Cutting a 16-site piece of the square lattice into fragments: lower bounds in the extended Hubbard model

The sites, with one orbital each, lie on a square grid:

                     1   2
 3   4   5   6   7   8
 9  10      11  12  13  14
                    15  16

The 19 nearest-neighbour bonds are 1–2, 3–4–5–6–7–8, 9–10, 11–12–13–14, 15–16, 1–8, 3–9, 4–10, 6–11, 7–12, 8–13, 13–15 and 14–16. The Hamiltonian is H = −t Σ hᵢⱼ + U Σ nᵢ↑nᵢ↓ + V Σ (nᵢ − 1)(nⱼ − 1), where hᵢⱼ = Σσ (c†ᵢσ cⱼσ + h.c.) hops along a bond. Here t = 1, U = 6 and V = 3 on the bonds, so energies are in units of t.

We bound E₀, the lowest energy of this finite lattice model with 16 electrons, using interacting pieces of at most six sites.

Bounds are rounded outwards (lower ones down, upper ones up, after a tiny safety margin that can shift even round values). Gaps and percentages come from the printed numbers.

From above, the best determinant found gives −15.962 and a matrix-product state of bond dimension 200 gives E₀ ≤ −16.296, with a hopping energy of −12.1. For a lower bound, put xᵢ = nᵢ − 1 and qᵢ = xᵢ²/2. Since Σxᵢ = 0, the on-site terms equal 6Σqᵢ. If H is cut into pieces, E₀ is at least the sum of their lowest eigenvalues, each taken over all electron numbers N and spins S (Anderson's bound).

Start with the bonds. Each term is shared equally among those of the 19 pieces that contain it. Like pieces share a row.

piece | how many | N, S | energy ≥
−h₁₂ + 3q₁ + 6q₂ + 3x₁x₂ | 1 | 2, 0 | −1.3861
−h₁₈ + 3q₁ + 2q₈ + 3x₁x₈ | 7 | 2, 0 | −2.2656
−h₃₉ + 3(q₃ + q₉) + 3x₃x₉ | 4 | 2, 0 | −2.0001
−h₆₇ + 2(q₆ + q₇) + 3x₆x₇ | 3 | 2, 0 | −2.5616
−h₈,₁₃ + 2q₈ + (3/2)q₁₃ + 3x₈x₁₃ | 2 | 2, 0 | −2.7204
−h₁₃,₁₄ + (3/2)q₁₃ + 3q₁₄ + 3x₁₃x₁₄ | 2 | 2, 0 | −2.4099

So E₀ ≥ −1.3861 − 7×2.2656 − 4×2.0001 − 3×2.5616 − 2×2.7204 − 2×2.4099 = −43.1911. The pieces' ground states disagree: ⟨q₁⟩ is 0.162 in {1, 2} but 0.281 in {1, 8} (the symmetry-averaged trial state has 0.227). Moving a little of a term to the piece where it contributes the higher energy raises the sum.

The next table tunes the shares, then adds a free-electron piece that spans the whole graph (its minimum is −Σ|one-electron levels|), and then lets overlapping pieces trade terms Sᵢ·Sⱼ, xᵢxⱼ and longer hops that cancel in the sum. A piece that lies inside a larger one is dropped. A linking piece is a bond that those rings miss, with its neighbours if that makes at most six.

pieces | how many | sites in each | equal | tuned | free piece | trades | gap/hopping energy | seconds
bonds | 19 | 2 | −43.20 | −42.77 | −27.87 | −27.87 | 96% | 1.3
stars (a site and its neighbours) | 15 | 3–5 | −21.36 | −18.39 | −18.39 | −18.03 | 14% | 3.9
connected triples | 30 | 3 | −24.74 | −22.42 | −21.63 | −21.58 | 44% | 6.2
squares with linking pieces | 7 | 4–5 | −20.93 | −18.32 | −18.32 | −18.12 | 15% | 3.9
connected sets of four | 45 | 4 | −26.33 | −18.01 | −18.01 | −17.35 | 8.7% | 29
fused squares (joined in pairs where they share a bond) with linking pieces | 6 | 4–6 | −20.42 | −17.49 | −17.49 | −17.32 | 8.5% | 6.0

For the fused squares with linking pieces, the three steps remove 71%, 0% and 4% of the equal shares' gap. The connected sets of four end above the squares with linking pieces, although the latter have up to five sites.

Here is a whole certificate on the fused squares with linking pieces, with the shares from the column “tuned” rounded. A piece's slack is its mean in the trial state less its bound.

piece | copies | N, S | energy ≥ | slack
−(h₁₂ + h₁₈) − 0.45(h₇₈ + h₈,₁₃) + 6(q₁ + q₂) + 2.3q₇ + 2.2q₈ + 2.7q₁₃ + 3(x₁x₂ + x₁x₈) + 1.95x₇x₈ + 2.15x₈x₁₃ | 1 | 4, 0 or 6, 0 | −2.589 | 0.139
−0.6(h₃₄ + h₄,₁₀) − 0.85h₄₅ − 0.25h₅₆ + 3.65(q₃ + q₁₀) + 4q₄ + 2.6q₅ − 0.4q₆ + 2.5(x₃x₄ + x₄x₁₀) + 3.05x₄x₅ + 0.15x₅x₆ | 1 | 4, 1 or 6, 1 | −2.135 | 0.211
−0.4(h₃₄ + h₄,₁₀) − (h₃₉ + h₉,₁₀) + 2.35(q₃ + q₁₀) + 2q₄ + 6q₉ + 0.5(x₃x₄ + x₄x₁₀) + 3(x₃x₉ + x₉x₁₀) | 1 | 4, 0 | −2.279 | 0.085
−0.15h₄₅ − 0.75h₅₆ − 0.6h₆₇ − 0.7h₆,₁₁ + 3.4q₅ + 2.15q₆ + 2q₇ + 2.9q₁₁ − 0.05x₄x₅ + 2.85x₅x₆ + 1.7x₆x₇ + 2.15x₆x₁₁ | 1 | 2, 0 or 8, 0 | −2.161 | 0.137
−0.4h₆₇ − 0.3h₆,₁₁ − 0.55(h₇₈ + h₈,₁₃) − (h₇,₁₂ + h₁₁,₁₂ + h₁₂,₁₃) + 4.25q₆ + 1.7q₇ + 3.8q₈ + 3.1q₁₁ + 6q₁₂ + 1.5q₁₃ + 1.3x₆x₇ + 0.85(x₆x₁₁ + x₈x₁₃) + 1.05x₇x₈ + 3(x₇x₁₂ + x₁₁x₁₂ + x₁₂x₁₃) | 1 | 5, 1/2 or 7, 1/2 | −4.448 | 0.347
−(h₁₃,₁₄ + h₁₃,₁₅ + h₁₄,₁₆ + h₁₅,₁₆) + 1.8q₁₃ + 6(q₁₄ + q₁₅ + q₁₆) + 3(x₁₃x₁₄ + x₁₃x₁₅ + x₁₄x₁₆ + x₁₅x₁₆) | 1 | 4, 0 | −3.932 | 0.328

So E₀ ≥ −2.589 − 2.135 − 2.279 − 2.161 − 4.448 − 3.932 = −17.544. The slacks add up to 1.247, which is this certificate's gap up to rounding, and 28% of that lies in the piece on {6, 7, 8, 11, 12, 13}. The best entry in the table of all the cuts gives −17.32 ≤ E₀ ≤ −16.296.